A ground-state bootstrap for a spin-½ chain with XYY, XZ and Z terms

Each site n ∈ ℤ has a spin ½, with Pauli matrices Xₙ, Yₙ, Zₙ, and

H = Σₙ [XₙYₙ₊₁Yₙ₊₂ + 0.5 XₙZₙ₊₁ − 0.25 Zₙ].

Without a trial state, bound ⟨Xₙ⟩ and the energy per site, e, in every translation-invariant ground state.

Bounds are rounded outwards (lower ones down, upper ones up). Widths and percentages come from the printed bounds.

A ground state is stationary and no local operator A can lower its energy, so ⟨[H, A]⟩ = 0 and ⟨A†[H, A]⟩ ≥ 0. Here

[H, Xₙ] = 2i(−0.25Yₙ + 0.5Xₙ₋₁Yₙ − Xₙ₋₂Yₙ₋₁Zₙ − Xₙ₋₁ZₙYₙ₊₁),
[H, Yₙ] = 2i(0.25Xₙ − 0.5Xₙ₋₁Xₙ + 0.5ZₙZₙ₊₁ + ZₙYₙ₊₁Yₙ₊₂),
[H, Zₙ] = 2i(−0.5YₙZₙ₊₁ + Xₙ₋₂Yₙ₋₁Xₙ + Xₙ₋₁XₙYₙ₊₁ − YₙYₙ₊₁Yₙ₊₂).

A semidefinite program over locally translation-invariant density matrices on four spins gives only ⟨Xₙ⟩ ≥ −1. Each line adds one equation, or the real part of one inequality, rescaled and with its strings translated to the origin. It was picked for its gain and brevity, from up to 12 violated ones tried at that step. Its value at the previous optimum and the program's new bound follow.
- A = Y₁: ⟨X₁ − 2X₁X₂ + 2Z₁Z₂ + 4Z₁Y₂Y₃⟩ = 0 (was −3.00), and now ⟨Xₙ⟩ ≥ −0.737.
- A = Y₁Z₂: ⟨2Z₁ + X₁Z₂ + 4X₁X₃ − 2X₁X₂Z₃ − 2Y₁Y₂Z₃ − 4Y₁Y₂Y₃Y₄⟩ = 0 (was 3.08), and now ⟨Xₙ⟩ ≥ −0.665.
- A = Y₁X₂: ⟨X₁X₂ − Y₁Y₂ − 4X₁Z₃ − 2X₁X₂X₃⟩ = 0 (was 2.49), and now ⟨Xₙ⟩ ≥ −0.645.
- A = 2X₁X₂ + iX₁Y₂ + 2iY₁X₂: ⟨12X₁ + 13Z₁ − 15X₁Z₂ − 6Z₁Z₂ − 4X₁Z₃ + 8X₁X₂X₃ − 30X₁Y₂Y₃ + 4X₁Z₂Z₃ + 8X₁Y₂Y₃Z₄⟩ ≥ 6 (was −29.61), and now ⟨Xₙ⟩ ≥ −0.616.

Starting afresh from ⟨Xₙ⟩ ≤ 1:
- A = Y₁Z₂: ⟨2Z₁ + X₁Z₂ + 4X₁X₃ − 2X₁X₂Z₃ − 2Y₁Y₂Z₃ − 4Y₁Y₂Y₃Y₄⟩ = 0 (was 4.00), and now ⟨Xₙ⟩ ≤ 0.743.
- A = 2Y₂ + iX₁X₂ − 2Y₁X₂: ⟨6X₁ + 11Z₁ − 16X₁Z₂ − 2Z₁Z₂ − 8X₁X₃ + 4X₁X₂Z₃ − 20X₁Y₂Y₃ − 4Y₁Y₂Z₃ − 8Y₁Y₂Y₃Y₄⟩ ≥ 6 (was −1.57), and now ⟨Xₙ⟩ ≤ 0.688.
- A = Y₁Z₂X₃: ⟨2Z₁X₃ + X₁Z₂X₃ − Y₁Z₂Y₃ + 4Z₁X₂Z₃ + 4X₁X₃X₄ − 2X₁X₂Z₃X₄⟩ = 0 (was 2.60), and now ⟨Xₙ⟩ ≤ 0.656.
- A = Y₁X₃: ⟨X₁X₃ − Y₁Y₃ + 2Y₁X₂Y₃ + 2Z₁Z₂X₃ − 2X₁X₂X₄ − 4Y₁X₂Z₃Y₄⟩ = 0 (was 0.46), and now ⟨Xₙ⟩ ≤ 0.652.

Starting afresh from e ≤ 0.844:
- A = X₂ − 2iX₁Y₂: ⟨4X₁ + 9Z₁ − 26X₁Z₂ − 56X₁Y₂Y₃ − 16X₁Z₂X₃⟩ ≥ 8 (was −52.25), and now e ≤ 0.158.
- A = 2Y₁X₂ + iY₁Y₂ + Z₁Y₂: ⟨4X₁ − 11Z₁ + 12X₁Z₂ + 8Y₁Y₂ + 4Z₁Z₂ + 4X₁X₂Z₃ + 40X₁Y₂Y₃ − 16X₁Z₂X₃ − 8X₁Z₂Z₃ + 8X₁X₂Y₃Y₄⟩ ≤ −4 (was 31.95), and now e ≤ 0.010.
- A = 2Y₂ + 2iX₁X₂ − X₁Y₂: ⟨8X₁ + 11Z₁ − 21X₁Z₂ − 2Z₁Z₂ + 4X₁X₂Z₃ − 30X₁Y₂Y₃ + 4X₁Z₂Z₃ + 8X₁X₂Y₃Y₄ + 8X₁Y₂Y₃Z₄⟩ ≥ 10 (was −6.89), and now e ≤ −0.072.

The state may be averaged over complex conjugation and over the Pauli strings that commute with H, which settles many equations. With the remaining ones that fit the window (for single strings A within it), and the inequalities of all A on k adjacent spins, the bounds are as follows. Widths are those of e, relative to the estimate |e| ≈ 0.81812 from the trial state below.

spins | k | equations | ⟨Xₙ⟩ | e | width / |e| | time
3 | 1 | 2 | −0.688 to 0.949 | −1.136 to 0.037 | 143% | 0.08 s
4 | 2 | 8 | −0.586 to 0.578 | −0.871 to −0.305 | 69% | 0.1 s
5 | 3 | 32 | −0.516 to 0.302 | −0.8258 to −0.560 | 32% | 2 s
6 | 3 | 129 | −0.510 to 0.264 | −0.8258 to −0.567 | 32% | 23 s

A matrix-product state of bond dimension 32 has ⟨Xₙ⟩ = −0.5035 and proves e ≤ −0.81812. On five spins:

conditions | ⟨Xₙ⟩
equations only | −0.536 to 0.582
equations, k = 1 | −0.536 to 0.582
equations, k = 2 | −0.531 to 0.545
equations, k = 3 | −0.516 to 0.302
e ≤ −0.81812 only | −0.553 to −0.372
equations, k = 3, e ≤ −0.81812 | −0.509 to −0.404

The interval from commutators, of width 0.818, is 4.5 times wider than the one from the trial energy, of width 0.181. On five spins positivity alone gives e ≥ −0.8258, and commutators add nothing to these digits. Without a trial state, the best bounds are −0.510 ≤ ⟨Xₙ⟩ ≤ 0.264 and −0.8258 ≤ e ≤ −0.567. They come from the first table's row for six spins. The programs' certificates are not printed.